Choosing operators to bound an observable: two N–F σ bonds of nitrogen trifluoride with the three bonds at N each 16° out of plane

Nitrogen trifluoride (F₃N, SMILES FN(F)F, with its heavy atoms numbered from the left), with the three bonds at N each 16° out of plane. Bond lengths in Å: N–F3, N–F4 1.36. We keep 4 electrons in 4 atom-centred combinations of RHF/6-31G* orbitals, and freeze the other 30. They are 1 = sp(N→F3), 2 = sp(F3→N), 3 = sp(N→F4), 4 = sp(F4→N).

Let a_p and b_p remove an up and a down electron from orbital p, and E_pq = a_p†a_q + b_p†b_q. Then H = Σ h_pq E_pq + ½ Σ (pq|rs) (E_pq E_rs − δ_qr E_ps) is defined by these rounded integrals, with h_pq = h_qp and (pq|rs) = (qp|rs) = (rs|pq). Any others are set to zero. That can drop small repulsion integrals. With that and the rounding, this H is only a model of the active space. Energies are in millihartree.
h11 = −2347, h22 = −2331, h33 = −2347, h44 = −2331, h12 = −499, h13 = −199, h14 = −29, h23 = −29, h24 = −14, h34 = −499
(11|11) = 903, (11|22) = 549, (11|33) = 733, (11|44) = 408, (22|22) = 1092, (22|33) = 408, (22|44) = 280, (33|33) = 903, (33|44) = 549, (44|44) = 1092
(12|12) = 18, (13|13) = 65, (14|14) = 3, (23|23) = 3, (34|34) = 18
(11|12) = 36, (11|13) = 25, (11|14) = 9, (11|23) = 2, (22|12) = 15, (22|13) = 19, (22|14) = 6, (22|23) = −18, (22|24) = −2, (22|34) = −4, (33|13) = 25, (33|14) = 2, (33|23) = 9, (33|34) = 36, (44|12) = −4, (44|13) = 19, (44|14) = −18, (44|23) = 6, (44|24) = −2, (44|34) = 15
(12|13) = 6, (13|14) = −4, (13|23) = −4, (13|34) = 6

E₀ is the lowest energy of this finite-basis H for 4 electrons with total spin 0. ⟨H⟩ is linear in the moments γ_pq = ⟨E_pq⟩ and Γ(pq|rs) = ⟨E_pq E_rs⟩ − δ_qr γ_ps, the spin-free one- and two-electron reduced density matrices (RDMs). As H is real, we can take the state to be real, with γ_pq = γ_qp and Γ(pq|rs) = Γ(rs|pq) = Γ(qp|sr). Minimizing ⟨H⟩ over all values of the moments that meet a chosen set of necessary conditions is a semidefinite program, and gives a lower bound (the variational 2-RDM method, or bootstrap).

Our operators are the excitations E_pq, the triplet excitations M_pq = √6 b_p†a_q, the singlet pairs S_pq = b_q a_p + b_p a_q, the triplet pairs T_pq = √6 a_q a_p, the hole pairs S† and T†, and c_p = √2 a_p and c†. The square roots only clear fractions. Averaging a state over all directions of its spin leaves γ and Γ unchanged, so we always do so, for trial states too. Then γ and Γ determine the averages of our operators' products. Normal ordering gives
⟨E_pq†E_rs⟩ = δ_pr γ_qs + Γ(qp|rs)
⟨M_pq†M_rs⟩ = 3δ_pr γ_qs − Γ(qp|rs) − 2Γ(qs|rp)
⟨S_pq†S_rs⟩ = Γ(pr|qs) + Γ(ps|qr)
⟨T_pq†T_rs⟩ = Γ(pr|qs) − Γ(ps|qr)
For holes, add 2δ_pq w_rs + 2δ_rs w_pq − δ_ps w_rq − δ_rq w_ps to each Γ(pq|rs), where w = δ − γ.

The N-representability conditions that we impose are:
- Sum rules, two for the number of electrons and one for the total spin: Σ γ_pp = 4, Σ_r Γ(pq|rr) = 3γ_pq and Σ_r Γ(pr|rq) = 0.
- Box bounds: 0 ≤ γ_pp ≤ 2, 0 ≤ Γ(pp|qq) ≤ 4, and any other γ is within ±1 and Γ within ±2.
- ⟨A†A⟩ ≥ 0 for each single operator A above.
- The square O†O has ⟨O†O⟩ ≥ 0 for every real combination O of the operators in a chosen basis, so that their moment matrix ⟨A†B⟩ is positive semidefinite. It has a block for each type of operator, and the constant 1 counts as type E. Complete blocks give the P (S, T), Q (S†, T†) and G (E, M) conditions.

This H is small enough to diagonalize, so we do that first. To make a trial state, we take the main kets of the exact lowest state, and optimize and round their amplitudes. This trial state, which we don't normalize, gives an upper bound. In its kets, pq creates the singlet pair a_p†b_q† + a_q†b_p†, and pp creates a_p†b_p†.
ψ = 50|12 44⟩ + 50|22 34⟩ + 49|22 44⟩ + 47|12 34⟩ + 32|11 44⟩ + 32|22 33⟩ + 28|11 34⟩ + 28|12 33⟩ + 16|11 33⟩ − 6|11 24⟩ − 6|24 33⟩ + 5|14 22⟩ + 5|23 44⟩ − 3|11 23⟩ + 3|13 22⟩ + 3|13 44⟩ − 3|14 33⟩
Its energy is U ≈ −8018.987, and its correlation energy, counted from the determinant of its most occupied natural orbitals, is 50. The orbitals hold 0.79, 1.21, 0.79 and 1.21 electrons. By the gap we mean U minus the lower bound, and by a gain or loss a rise or fall of the lower bound. We also solve with complete blocks beforehand, and use that bound and E₀ to judge our progress and decide when to stop.

We want to bound X = γ33 in the lowest state with this number and spin. It is the number of electrons in orbital 3, and is 0.792 in ψ. That lowest state has ⟨H⟩ ≤ U, so we add that to the conditions, and find the least and the greatest X that they allow. We start from 41 operators, add 6 by a greedy search for the energy's bound, and drop 10 that add little to it. That gives this basis:
Complete blocks: c†
Block E: 1, E11, E12, E21, E33, E34, E43, E44
Block M: M12, M22, M33, M34, M43, M44
Block S: all but S13, S14, S23 and S24
Block S†: all but S13† and S24†
Block T†: all but T13†

We first find the interval that complete blocks allow, so that we can stop if ours gets nearly as narrow. At each step we look for single operators or groups of up to three that would rule out the solution at either end, and shortlist them by cheap estimates that use ψ. We try each candidate by solving for both ends again, and keep the one that narrows the interval most per operator. Those that we show or work through are picked afterwards: the winner, the best for each end and for the energy, and a sample that favours the better ones. We give each with the lowest eigenvalue that its block would have at each end's solution, and with what it would gain for the energy's own lower bound. The ends are rounded outwards, and their rises and falls follow from the rounded ends. Choices are made before rounding, and ties or very near ties are broken arbitrarily. Gains, losses and computed bounds follow from the rounded gaps, so a very small gain or loss shows as zero. Moments, matrix entries, weights and other diagnostics are each rounded from unrounded values, so they can disagree in the last digits, or show as zero when small. Numbers are computed in floating point unless they are called proved. Proved bounds are also rounded outwards, and the proof rounds U up. By the minimizer we mean the optimal moments, taken near their analytic centre if they aren't unique.

Step 1. Now 0.596 ≤ X ≤ 1.012, and the gap is 30.0. We try 26 candidates, and show 11.
The solution with the least X has Γ(12|24) = 1.82 (−0.12 in ψ; coefficient 0 in ⟨H⟩) and Γ(14|22) = 1.94 (0.06 in ψ; coefficient 12 in ⟨H⟩, counting every term with this moment). For A = S24† and B = S12†,
⟨A†A⟩ = 2 − γ22 − γ44 + Γ(22|44) + Γ(24|42) = 0.15
⟨A†B⟩ = −γ14 + Γ(12|24) + Γ(14|22) = 3.75, ⟨B†B⟩ = 2 − γ11 − γ22 + Γ(11|22) + Γ(12|21) = 1.18
So O = A − 0.9B has ⟨O†O⟩ = −5.6, against 1.4 in ψ.
add | eigenvalue at the least X | at the greatest | rise of the least X | fall of the greatest | gain for the energy
E13 | −2.2 | −2.0 | 0.057 | 0.059 | 14.2
E14, E22, E41 | −3.5 | −3.5 | 0.029 | 0.049 | 8.3
E23 | −2.5 | −2.3 | 0.033 | 0.028 | 7.7
E31 | −1.9 | −2.1 | 0.057 | 0.069 | 14.3
M11, M32 | −5.5 | −6.2 | 0.024 | 0.030 | 6.8
M13 | −7.6 | −6.4 | 0.062 | 0.053 | 14.7
M41 | −7.1 | −6.2 | 0.027 | 0.042 | 7.7
S13 | −4.9 | −5.0 | 0.052 | 0.071 | 15.2
S24† | −4.6 | −4.0 | 0.061 | 0.067 | 15.6
S13† | −4.7 | −4.9 | 0.062 | 0.066 | 15.6
T14, T24, T34 | −0.18 | −0.083 | 0.003 | 0.001 | 0.0
We keep S24†, which puts a singlet pair into sp(F3→N) and sp(F4→N).

Step 2. Now 0.657 ≤ X ≤ 0.945, and the gap is 14.38. We try 26 candidates, and show 10.
The solution with the least X has Γ(22|24) = −0.19 (−0.06 in ψ; coefficient −4 in ⟨H⟩), Γ(12|24) = 0.02 (−0.12 in ψ; coefficient 0 in ⟨H⟩), Γ(14|22) = 0.17 (0.06 in ψ; coefficient 12 in ⟨H⟩), Γ(11|22) = 0.60, Γ(12|21) = 0.58, Γ(12|22) = 0.583, Γ(22|22) = 0.58, Γ(22|44) = 1.54 and Γ(24|42) = −0.85. For O = S22 − 0.9 S12 + 0.6 S24,
⟨O†O⟩ = 2Γ(22|22) + 0.81[Γ(11|22) + Γ(12|21)] + 0.36[Γ(22|44) + Γ(24|42)] − 3.6Γ(12|22) + 2.4Γ(22|24) − 1.08[Γ(12|24) + Γ(14|22)] = 1.16 + 0.96 + 0.25 − 2.10 − 0.46 − 0.21 = −0.40, against 0.21 in ψ.
add | at the least | at the greatest | rise | fall | energy
E22, E23 | −0.30 | −0.038 | 0.010 | 0.001 | 0.32
E31 | −0.22 | −0.21 | 0.005 | 0.007 | 0.20
E42 | −0.062 | −0.14 | 0.008 | 0.019 | 1.73
M21 | −0.054 | −0.17 | 0.002 | 0.004 | 0.49
M32 | −0.64 | −0.055 | 0.011 | 0.002 | 0.40
M41 | −0.30 | −0.83 | 0.002 | 0.011 | 0.24
S14, S24 | −0.80 | −1.0 | 0.044 | 0.056 | 7.58
S24 | −0.28 | −0.28 | 0.041 | 0.044 | 6.69
T12, T24 | 0.016 | −0.11 | 0.000 | 0.005 | 0.10
T13† | −0.19 | −0.22 | 0.020 | 0.026 | 3.96
We keep S24, which takes a singlet pair from sp(F3→N) and sp(F4→N).

Step 3. Now 0.698 ≤ X ≤ 0.901, and the gap is 7.69. We try 25 candidates, and show 7.
The solution with the least X has Γ(11|23) = −0.15 (−0.03 in ψ; coefficient 4 in ⟨H⟩) and γ23 = 0.053 (0.022 in ψ; coefficient −58 in ⟨H⟩). For A = T12†, B = T13† and C = T14†,
⟨A†A⟩ = 6 − 3γ11 − 3γ22 + Γ(11|22) − Γ(12|21) = 0.017
⟨A†B⟩ = −3γ23 + Γ(11|23) − Γ(12|31) = −0.263, ⟨B†B⟩ = 6 − 3γ11 − 3γ33 + Γ(11|33) − Γ(13|31) = 2.29
⟨A†C⟩ = −3γ24 + Γ(11|24) − Γ(12|41) = 0.133, ⟨B†C⟩ = −3γ34 + Γ(11|34) − Γ(13|41) = −1.63, ⟨C†C⟩ = 6 − 3γ11 − 3γ44 + Γ(11|44) − Γ(14|41) = 1.26
So O = A + 0.4B + 0.34C has ⟨O†O⟩ = −0.034, against 0.013 in ψ.
add | at the least | at the greatest | rise | fall | energy
E23, E24, E32 | −0.18 | −0.014 | 0.005 | 0.002 | 0.43
E31, E42 | −0.10 | −0.22 | 0.004 | 0.011 | 0.92
M13, M14 | −0.46 | −0.29 | 0.003 | 0.005 | 0.34
M32 | −0.023 | −0.022 | 0.002 | 0.001 | 0.26
M42 | −0.011 | −0.0067 | 0.001 | 0.000 | 0.13
S13† | −0.23 | −0.23 | 0.017 | 0.021 | 2.48
T13† | −0.070 | −0.14 | 0.017 | 0.025 | 2.88
We keep T13†, which puts a triplet pair into sp(N→F3) and sp(N→F4).

Step 4. Now 0.715 ≤ X ≤ 0.876, and the gap is 4.81. We try 25 candidates, and show 8.
The solution with the greatest X has Γ(13|43) = 0.129 (0.05 in ψ; coefficient 12 in ⟨H⟩), Γ(33|34) = 0.401 (0.35 in ψ; coefficient 72 in ⟨H⟩), Γ(13|44) = 0.02 (0.12 in ψ; coefficient 38 in ⟨H⟩), Γ(11|44) = 0.91, Γ(14|41) = −0.41, Γ(14|43) = −0.11, Γ(33|33) = 0.276, Γ(33|44) = 0.61 and Γ(34|43) = 0.59. For O = S33 − 0.7 S34 − 0.5 S14,
⟨O†O⟩ = 2Γ(33|33) + 0.49[Γ(33|44) + Γ(34|43)] + 0.25[Γ(11|44) + Γ(14|41)] − 2.8Γ(33|34) − 2Γ(13|43) + 0.7[Γ(13|44) + Γ(14|43)] = 0.552 + 0.588 + 0.125 − 1.123 − 0.258 − 0.063 = −0.179, against 0.088 in ψ.
add | at the least | at the greatest | rise | fall | energy
E31 | −0.0028 | −0.043 | 0.000 | 0.003 | 0.08
E31, E41, E42 | −0.059 | −0.14 | 0.010 | 0.011 | 1.06
E41, E42 | −0.052 | −0.11 | 0.009 | 0.011 | 1.02
M13, M14 | −0.17 | −0.24 | 0.003 | 0.002 | 0.19
M21 | −0.015 | −0.046 | 0.005 | 0.004 | 0.43
M32 | −0.036 | −0.025 | 0.004 | 0.002 | 0.30
S14 | −0.10 | −0.25 | 0.006 | 0.009 | 0.75
S23 | −0.11 | −0.10 | 0.008 | 0.006 | 0.75
We keep S14, which takes a singlet pair from sp(N→F3) and sp(F4→N).

Step 5. Now 0.7218 ≤ X ≤ 0.8662, and the gap is 4.06. We try 20 candidates, and show 6.
The solution with the greatest X has Γ(12|13) = 0.10 (0.05 in ψ; coefficient 12 in ⟨H⟩). For A = S11, B = S23, C = S24 and D = S12,
⟨A†A⟩ = 2Γ(11|11) = 0.43
⟨A†B⟩ = 2Γ(12|13) = 0.19, ⟨B†B⟩ = Γ(22|33) + Γ(23|32) = 0.60
⟨A†C⟩ = 2Γ(12|14) = 0.01, ⟨B†C⟩ = Γ(22|34) + Γ(23|42) = 0.60, ⟨C†C⟩ = Γ(22|44) + Γ(24|42) = 0.62
⟨A†D⟩ = 2Γ(11|12) = 0.69, ⟨B†D⟩ = Γ(12|23) + Γ(13|22) = −0.01, ⟨C†D⟩ = Γ(12|24) + Γ(14|22) = −0.06, ⟨D†D⟩ = Γ(11|22) + Γ(12|21) = 1.15
So O = A − 0.8B + 0.6C − 0.5D has ⟨O†O⟩ = −0.21, against 0.014 in ψ.
add | at the least | at the greatest | rise | fall | energy
E24 | −0.00058 | −0.00046 | 0.0028 | 0.0022 | 0.29
M14 | −0.011 | −0.014 | 0.0035 | 0.0027 | 0.35
M21 | −0.022 | −0.023 | 0.0053 | 0.0034 | 0.49
M32 | −0.025 | −0.022 | 0.0035 | 0.0023 | 0.33
M41 | −0.025 | −0.022 | 0.0011 | 0.0007 | 0.10
S23 | −0.12 | −0.13 | 0.0052 | 0.0041 | 0.51
We keep S23, which takes a singlet pair from sp(F3→N) and sp(N→F4).

Step 6. Now 0.7270 ≤ X ≤ 0.8621, and the gap is 3.55. We try 19 candidates, and show 7.
The solution with the least X has Γ(33|34) = 0.30 (0.35 in ψ; coefficient 72 in ⟨H⟩) and γ33 = 0.73 (0.79 in ψ). For A = M33, B = M34 and C = M32,
⟨A†A⟩ = 3γ33 − 3Γ(33|33) = 1.657
⟨A†B⟩ = 3γ34 − 3Γ(33|34) = 1.8808, ⟨B†B⟩ = 3γ44 − 2Γ(33|44) − Γ(34|43) = 2.146
⟨A†C⟩ = 3γ23 − 3Γ(23|33) = 0.002, ⟨B†C⟩ = 3γ24 − Γ(23|34) − 2Γ(24|33) = −0.218, ⟨C†C⟩ = 3γ22 − 2Γ(22|33) − Γ(23|32) = 2.21
So O = A − 0.9B − 0.1C has ⟨O†O⟩ = −0.0077, against 0.014 in ψ.
add | at the least | at the greatest | rise | fall | energy
E13, E14, E23 | −0.0078 | −0.0089 | 0.0038 | 0.0028 | 0.35
E24 | −0.00059 | −0.00037 | 0.0020 | 0.0014 | 0.18
M13 | −0.0082 | −0.0091 | 0.0017 | 0.0021 | 0.21
M14 | −0.011 | −0.013 | 0.0039 | 0.0034 | 0.38
M21 | −0.048 | −0.044 | 0.0050 | 0.0035 | 0.44
M31 | −0.026 | −0.022 | 0.0022 | 0.0017 | 0.21
M32 | −0.030 | −0.025 | 0.0053 | 0.0037 | 0.47
We keep M32, which moves an electron from sp(F3→N) to sp(N→F4) and flips its spin.

Step 7. Now 0.7323 ≤ X ≤ 0.8584, and the gap is 3.08. We try 23 candidates, and show 6.
The solution with the greatest X has γ33 = 0.86 (0.79 in ψ). For A = S33†, B = S34† and C = S13†,
⟨A†A⟩ = 4 − 4γ33 + 2Γ(33|33) = 1.0902
⟨A†B⟩ = −2γ34 + 2Γ(33|34) = −1.1314, ⟨B†B⟩ = 2 − γ33 − γ44 + Γ(33|44) + Γ(34|43) = 1.1922
⟨A†C⟩ = −2γ13 + 2Γ(13|33) = −0.1299, ⟨B†C⟩ = −γ14 + Γ(13|34) + Γ(14|33) = 0.019, ⟨C†C⟩ = 2 − γ11 − γ33 + Γ(11|33) + Γ(13|31) = 0.627
So O = A + 0.94B + 0.2C has ⟨O†O⟩ = −0.0031, against 0.017 in ψ.
add | at the least | at the greatest | rise | fall | energy
E13 | −0.00045 | −0.00033 | 0.0014 | 0.0010 | 0.12
E24 | −0.00021 | −0.000061 | 0.0010 | 0.0005 | 0.07
E32 | −0.000045 | −0.000037 | 0.0001 | 0.0000 | 0.00
M14 | −0.0039 | −0.0051 | 0.0007 | 0.0013 | 0.09
M21 | −0.0035 | −0.0022 | 0.0005 | 0.0005 | 0.05
S13† | −0.015 | −0.018 | 0.0014 | 0.0018 | 0.15
We keep S13†, which puts a singlet pair into sp(N→F3) and sp(N→F4).

Step 8. Now 0.7337 ≤ X ≤ 0.8566, and the gap is 2.927. We try 18 candidates, and show 8.
The solution with the least X has Γ(44|44) = 0.71 (0.63 in ψ) and Γ(34|44) = 0.623 (0.599 in ψ; coefficient 30 in ⟨H⟩). For A = M44, B = M34, C = M14 and D = M22,
⟨A†A⟩ = 3γ44 − 3Γ(44|44) = 1.6785
⟨A†B⟩ = −3Γ(34|44) = −1.87032, ⟨B†B⟩ = 3γ44 − 2Γ(33|44) − Γ(34|43) = 2.1249
⟨A†C⟩ = −3Γ(14|44) = −0.0732, ⟨B†C⟩ = −2Γ(13|44) − Γ(14|43) = −0.2116, ⟨C†C⟩ = 3γ44 − 2Γ(11|44) − Γ(14|41) = 2.19
⟨A†D⟩ = −Γ(22|44) − 2Γ(24|42) = 0.072, ⟨B†D⟩ = −Γ(22|34) − 2Γ(23|42) = −0.015, ⟨C†D⟩ = −2Γ(12|24) − Γ(14|22) = 0.19, ⟨D†D⟩ = 3γ22 − 3Γ(22|22) = 1.75
So O = A + 0.9B + 0.12C − 0.05D has ⟨O†O⟩ = −0.0024, against 0.015 in ψ.
add | at the least | at the greatest | rise | fall | energy
E13, E24 | −0.0024 | −0.0044 | 0.0011 | 0.0006 | 0.081
E23 | −0.00019 | −0.00011 | 0.0006 | 0.0004 | 0.050
E31 | −0.00023 | −0.00014 | 0.0006 | 0.0002 | 0.038
E42 | −0.00018 | −0.000082 | 0.0006 | 0.0002 | 0.040
M14 | −0.0020 | −0.0023 | 0.0006 | 0.0008 | 0.069
M21 | −0.014 | −0.012 | 0.0014 | 0.0013 | 0.130
M24 | −0.00079 | −0.0012 | 0.0002 | 0.0003 | 0.020
M42 | −0.0022 | −0.0024 | 0.0013 | 0.0013 | 0.121
We keep M21, which moves an electron from sp(N→F3) to sp(F3→N) and flips its spin.

Step 9. Now 0.7351 ≤ X ≤ 0.8553, and the gap is 2.797. We try 18 candidates, and show 8.
The solution with the least X has Γ(24|42) = −0.79 (−0.71 in ψ; coefficient 0 in ⟨H⟩) and Γ(13|31) = −0.328 (−0.299 in ψ; coefficient 65 in ⟨H⟩). For A = E42, B = E31 and C = E12,
⟨A†A⟩ = γ22 + Γ(24|42) = 0.4119
⟨A†B⟩ = Γ(13|42) = −0.4427, ⟨B†B⟩ = γ11 + Γ(13|31) = 0.4744
⟨A†C⟩ = Γ(12|24) = −0.129, ⟨B†C⟩ = Γ(12|13) = 0.057, ⟨C†C⟩ = γ22 + Γ(12|21) = 1.77
So O = A + 0.9B + 0.04C has ⟨O†O⟩ = −0.0041, against 0.045 in ψ.
add | at the least | at the greatest | rise | fall | energy
E23 | −0.00010 | −0.000037 | 0.0004 | 0.0002 | 0.027
E31, E41 | −0.0010 | −0.00087 | 0.0016 | 0.0012 | 0.131
E31, E42 | −0.0074 | −0.0069 | 0.0024 | 0.0021 | 0.204
E41 | −0.00014 | −0.000074 | 0.0004 | 0.0003 | 0.032
E42 | −0.00021 | −0.00010 | 0.0009 | 0.0003 | 0.055
M24 | −0.0058 | −0.010 | 0.0013 | 0.0016 | 0.129
M31 | −0.00038 | −0.00094 | 0.0001 | 0.0002 | 0.016
S13 | −0.0073 | −0.0071 | 0.0014 | 0.0013 | 0.122
We keep M24, which moves an electron from sp(F4→N) to sp(F3→N) and flips its spin.

Step 10. Now 0.7364 ≤ X ≤ 0.8537, and the gap is 2.668. We try 20 candidates, and show 7.
The solution with the least X has Γ(24|42) = −0.78 (−0.71 in ψ; coefficient 0 in ⟨H⟩) and γ33 = 0.74 (0.79 in ψ). For A = E13, B = E24 and C = E12,
⟨A†A⟩ = γ33 + Γ(13|31) = 0.4097
⟨A†B⟩ = Γ(13|42) = −0.4446, ⟨B†B⟩ = γ44 + Γ(24|42) = 0.4784
⟨A†C⟩ = γ23 + Γ(12|31) = 0.105, ⟨B†C⟩ = Γ(12|42) = −0.04, ⟨C†C⟩ = γ22 + Γ(12|21) = 1.77
So O = A + 0.9B − 0.04C has ⟨O†O⟩ = −0.0058, against 0.044 in ψ.
add | at the least | at the greatest | rise | fall | energy
E13 | −0.000076 | −0.000017 | 0.0005 | 0.0003 | 0.037
E13, E24 | −0.0076 | −0.0088 | 0.0021 | 0.0024 | 0.199
E13, E31 | −0.00062 | −0.0010 | 0.0022 | 0.0024 | 0.201
E31, E42 | −0.0077 | −0.0091 | 0.0021 | 0.0023 | 0.201
M14, M41, M42 | −0.0063 | −0.0065 | 0.0019 | 0.0018 | 0.167
M14, M42 | −0.0049 | −0.0055 | 0.0018 | 0.0017 | 0.156
S13 | −0.0070 | −0.0073 | 0.0012 | 0.0009 | 0.098
We keep E13 and E31.

Step 11. Now 0.7386 ≤ X ≤ 0.8513, and the gap is 2.467. We try 18 candidates, and show 5.
The solution with the greatest X has Γ(13|31) = −0.37 (−0.30 in ψ; coefficient 65 in ⟨H⟩). For A = E31, B = E42 and C = E33,
⟨A†A⟩ = γ11 + Γ(13|31) = 0.4227
⟨A†B⟩ = Γ(13|42) = −0.4550, ⟨B†B⟩ = γ22 + Γ(24|42) = 0.4886
⟨A†C⟩ = γ13 + Γ(13|33) = 0.135, ⟨B†C⟩ = Γ(24|33) = −0.085, ⟨C†C⟩ = γ33 + Γ(33|33) = 1.11
So O = A + 0.9B − 0.05C has ⟨O†O⟩ = −0.0036, against 0.043 in ψ.
add | at the least | at the greatest | rise | fall | energy
E24, E42 | −0.016 | −0.018 | 0.0080 | 0.0089 | 0.686
E32 | −0.00071 | −0.00072 | 0.0008 | 0.0008 | 0.073
E42 | −0.0062 | −0.0068 | 0.0012 | 0.0015 | 0.120
M11, M14, M41 | −0.0064 | −0.0070 | 0.0015 | 0.0018 | 0.149
M14 | −0.0012 | −0.0012 | 0.0006 | 0.0005 | 0.055
We keep E24 and E42.

Step 12. Now 0.7466 ≤ X ≤ 0.8424, and the gap is 1.781. We try 15 candidates, and show 8.
The solution with the least X has Γ(44|44) = 0.69 (0.63 in ψ) and γ33 = 0.75 (0.79 in ψ). For A = M33, B = M44, C = M13 and D = M32,
⟨A†A⟩ = 3γ33 − 3Γ(33|33) = 1.68028
⟨A†B⟩ = −Γ(33|44) − 2Γ(34|43) = −1.67215, ⟨B†B⟩ = 3γ44 − 3Γ(44|44) = 1.69290
⟨A†C⟩ = −3Γ(13|33) = −0.0942, ⟨B†C⟩ = −Γ(13|44) − 2Γ(14|43) = −0.0512, ⟨C†C⟩ = 3γ33 − 2Γ(11|33) − Γ(13|31) = 1.405
⟨A†D⟩ = 3γ23 − 3Γ(23|33) = −0.0046, ⟨B†D⟩ = −Γ(23|44) − 2Γ(24|43) = 0.1843, ⟨C†D⟩ = −3Γ(13|23) = 0.008, ⟨D†D⟩ = 3γ22 − 2Γ(22|33) − Γ(23|32) = 2.20
So O = A + B + 0.1C − 0.08D has ⟨O†O⟩ = −0.0010, against 0.0023 in ψ.
add | at the least | at the greatest | rise | fall | energy
E14 | −0.000090 | −0.000090 | 0.0012 | 0.0013 | 0.097
E23 | −0.00067 | −0.00076 | 0.0012 | 0.0019 | 0.120
E32, E41 | −0.0036 | −0.0036 | 0.0027 | 0.0023 | 0.187
M11, M14 | −0.0046 | −0.0051 | 0.0021 | 0.0027 | 0.180
M11, M14, M41 | −0.0084 | −0.0088 | 0.0027 | 0.0034 | 0.225
M13 | −0.00084 | −0.00069 | 0.0006 | 0.0005 | 0.046
M14 | −0.0027 | −0.0028 | 0.0021 | 0.0027 | 0.180
M42 | −0.0016 | −0.0015 | 0.0009 | 0.0008 | 0.072
We keep M14, which moves an electron from sp(F4→N) to sp(N→F3) and flips its spin.

Step 13. Now 0.7487 ≤ X ≤ 0.8397, and the gap is 1.601. We try 16 candidates, and show 7.
add | at the least | at the greatest | rise | fall | energy
E14 | −0.00036 | −0.00020 | 0.0013 | 0.0010 | 0.083
E14, E23 | −0.0021 | −0.0019 | 0.0020 | 0.0023 | 0.146
E23 | −0.00065 | −0.00076 | 0.0008 | 0.0012 | 0.072
E23, E32, E41 | −0.0026 | −0.0030 | 0.0029 | 0.0028 | 0.194
E32 | −0.00065 | −0.00077 | 0.0012 | 0.0012 | 0.081
E32, E41 | −0.0024 | −0.0027 | 0.0017 | 0.0014 | 0.107
M41 | −0.00062 | −0.00070 | 0.0006 | 0.0007 | 0.045
We keep E14, which moves an electron from sp(F4→N) to sp(N→F3).

Step 14. Now 0.7500 ≤ X ≤ 0.8387, and the gap is 1.518. We try 11 candidates, and show 6.
add | at the least | at the greatest | rise | fall | energy
E23 | −0.0014 | −0.0018 | 0.0007 | 0.0013 | 0.063
E32 | −0.00074 | −0.0010 | 0.0019 | 0.0021 | 0.133
E32, E41 | −0.0029 | −0.0036 | 0.0021 | 0.0023 | 0.142
E41 | −0.00044 | −0.00065 | 0.0004 | 0.0006 | 0.033
M23 | −0.0025 | −0.0023 | 0.0007 | 0.0007 | 0.046
M41 | −0.00072 | −0.00075 | 0.0013 | 0.0015 | 0.093
We keep E32, which moves an electron from sp(F3→N) to sp(N→F4).

Step 15. Now 0.7519 ≤ X ≤ 0.8366, and the gap is 1.385. We try 9 candidates, and show 7.
The solution with the least X has Γ(44|44) = 0.68 (0.63 in ψ) and γ33 = 0.75 (0.79 in ψ). For A = M33, B = M44, C = M41 and D = M14,
⟨A†A⟩ = 3γ33 − 3Γ(33|33) = 1.68638
⟨A†B⟩ = −Γ(33|44) − 2Γ(34|43) = −1.67747, ⟨B†B⟩ = 3γ44 − 3Γ(44|44) = 1.69771
⟨A†C⟩ = −2Γ(13|34) − Γ(14|33) = −0.1276, ⟨B†C⟩ = 3γ14 − 3Γ(14|44) = 0.0151, ⟨C†C⟩ = 3γ11 − 2Γ(11|44) − Γ(14|41) = 0.850
⟨A†D⟩ = −2Γ(13|34) − Γ(14|33) = −0.1276, ⟨B†D⟩ = −3Γ(14|44) = −0.0548, ⟨C†D⟩ = −3Γ(14|14) = 0.029, ⟨D†D⟩ = 3γ44 − 2Γ(11|44) − Γ(14|41) = 2.196
So O = A + 0.99B + 0.13C + 0.08D has ⟨O†O⟩ = −0.00045, against 0.0035 in ψ.
add | at the least | at the greatest | rise | fall | energy
E22, E41 | −0.00079 | −0.00061 | 0.0002 | 0.0002 | 0.009
E23 | −0.00079 | −0.0010 | 0.0003 | 0.0005 | 0.025
M13 | −0.0010 | −0.00071 | 0.0009 | 0.0007 | 0.051
M23 | −0.0018 | −0.0020 | 0.0011 | 0.0015 | 0.081
M31 | −0.00067 | −0.00079 | 0.0009 | 0.0012 | 0.068
M41 | −0.0010 | −0.0010 | 0.0014 | 0.0013 | 0.085
S13 | −0.0023 | −0.0026 | 0.0006 | 0.0007 | 0.042
We keep M41, which moves an electron from sp(N→F3) to sp(F4→N) and flips its spin.

Step 16. Now 0.7533 ≤ X ≤ 0.8353, and the gap is 1.300. We try 8 candidates, and show 7.
The solution with the greatest X has γ44 = 1.17 (1.21 in ψ) and Γ(33|33) = 0.246 (0.218 in ψ). For A = M44, B = M33, C = M23 and D = M32,
⟨A†A⟩ = 3γ44 − 3Γ(44|44) = 1.78007
⟨A†B⟩ = −Γ(33|44) − 2Γ(34|43) = −1.75974, ⟨B†B⟩ = 3γ33 − 3Γ(33|33) = 1.76781
⟨A†C⟩ = −Γ(23|44) − 2Γ(24|43) = 0.1862, ⟨B†C⟩ = −3Γ(23|33) = −0.0693, ⟨C†C⟩ = 3γ33 − 2Γ(22|33) − Γ(23|32) = 0.938
⟨A†D⟩ = −Γ(23|44) − 2Γ(24|43) = 0.1862, ⟨B†D⟩ = 3γ23 − 3Γ(23|33) = −0.0093, ⟨C†D⟩ = −3Γ(23|23) = 0.031, ⟨D†D⟩ = 3γ22 − 2Γ(22|33) − Γ(23|32) = 2.06
So O = A + 0.99B − 0.12C − 0.08D has ⟨O†O⟩ = −0.00084, against 0.0037 in ψ.
add | at the least | at the greatest | rise | fall | energy
E22, E23 | −0.0014 | −0.0014 | 0.0005 | 0.0006 | 0.035
E23 | −0.00070 | −0.00068 | 0.0005 | 0.0006 | 0.035
M13 | −0.0011 | −0.00083 | 0.0011 | 0.0008 | 0.061
M23 | −0.0028 | −0.0028 | 0.0016 | 0.0017 | 0.104
M31 | −0.00036 | −0.00059 | 0.0003 | 0.0006 | 0.029
M42 | −0.00074 | −0.00068 | 0.0004 | 0.0004 | 0.024
S13 | −0.0017 | −0.0018 | 0.0004 | 0.0005 | 0.028
We keep M23, which moves an electron from sp(N→F4) to sp(F3→N) and flips its spin.

Step 17. Now 0.7549 ≤ X ≤ 0.8336, and the gap is 1.196. We try 8 candidates, and show 7.
The solution with the greatest X has γ44 = 1.17 (1.21 in ψ) and Γ(33|33) = 0.245 (0.218 in ψ). For A = M33, B = M44, C = M24 and D = M31,
⟨A†A⟩ = 3γ33 − 3Γ(33|33) = 1.76647
⟨A†B⟩ = −Γ(33|44) − 2Γ(34|43) = −1.758286, ⟨B†B⟩ = 3γ44 − 3Γ(44|44) = 1.77832
⟨A†C⟩ = −2Γ(23|34) − Γ(24|33) = −0.03257, ⟨B†C⟩ = −3Γ(24|44) = 0.16800, ⟨C†C⟩ = 3γ44 − 2Γ(22|44) − Γ(24|42) = 1.429
⟨A†D⟩ = 3γ13 − 3Γ(13|33) = 0.17469, ⟨B†D⟩ = −Γ(13|44) − 2Γ(14|43) = −0.02915, ⟨C†D⟩ = −Γ(13|24) − 2Γ(14|23) = −0.0479, ⟨D†D⟩ = 3γ11 − 2Γ(11|33) − Γ(13|31) = 1.440
So O = A + B − 0.1C − 0.1D has ⟨O†O⟩ = −0.00024, against 0.0030 in ψ.
add | at the least | at the greatest | rise | fall | energy
E23 | −0.0014 | −0.0012 | 0.0007 | 0.0005 | 0.036
E41 | −0.0013 | −0.0015 | 0.0006 | 0.0008 | 0.044
M11, M42 | −0.00089 | −0.0011 | 0.0003 | 0.0005 | 0.024
M13 | −0.0018 | −0.0010 | 0.0004 | 0.0003 | 0.019
M31 | −0.00036 | −0.00068 | 0.0001 | 0.0005 | 0.018
M42 | −0.00057 | −0.00074 | 0.0003 | 0.0005 | 0.024
S13 | −0.0011 | −0.0010 | 0.0003 | 0.0004 | 0.020
We keep E41, which moves an electron from sp(N→F3) to sp(F4→N).

Step 18. Now 0.7555 ≤ X ≤ 0.8328, and the gap is 1.152. We try 5 candidates.
add | at the least | at the greatest | rise | fall | energy
E23 | −0.0018 | −0.0016 | 0.0018 | 0.0016 | 0.096
M13 | −0.0019 | −0.0013 | 0.0006 | 0.0003 | 0.023
M31 | −0.000065 | −0.00015 | 0.0001 | 0.0002 | 0.006
M42 | −0.00041 | −0.00057 | 0.0005 | 0.0008 | 0.034
S13 | −0.00083 | −0.0011 | 0.0003 | 0.0003 | 0.014
We keep E23, which moves an electron from sp(N→F4) to sp(F3→N).

We have added 20 operators. We stop here, because little is left to gain in this way. A greedy search for the energy's bound, in which we allow larger groups, would have added E13, E14, E23, E24, E31, E32, E41, E42, M13, M21, M23, M32, M41, M42, S14, S23, S24, S13†, S24† and T13† instead.
basis | least X | greatest X | energy's gap
chosen for X | 0.757 | 0.832 | 1.056
chosen for the energy | 0.757 | 0.832 | 1.053
complete | 0.759 | 0.829 | 0.938

For a proof, we bound H + fX from below with our basis, where 1/|f| is about the multiplier of the energy condition at each end. The certificates, rounded to rational numbers and verified in exact arithmetic, prove that in every state with this number and spin:
⟨H⟩ + 57X ≥ −7975.82, so ⟨H⟩ ≤ −8018.98 gives X ≥ 0.757.
⟨H⟩ − 57X ≥ −8066.37, so ⟨H⟩ ≤ −8018.98 gives X ≤ 0.832.
So we have proved 0.757 ≤ X ≤ 0.832 in the lowest state of this H with this number and spin. The exact state from our earlier diagonalization has X ≈ 0.794.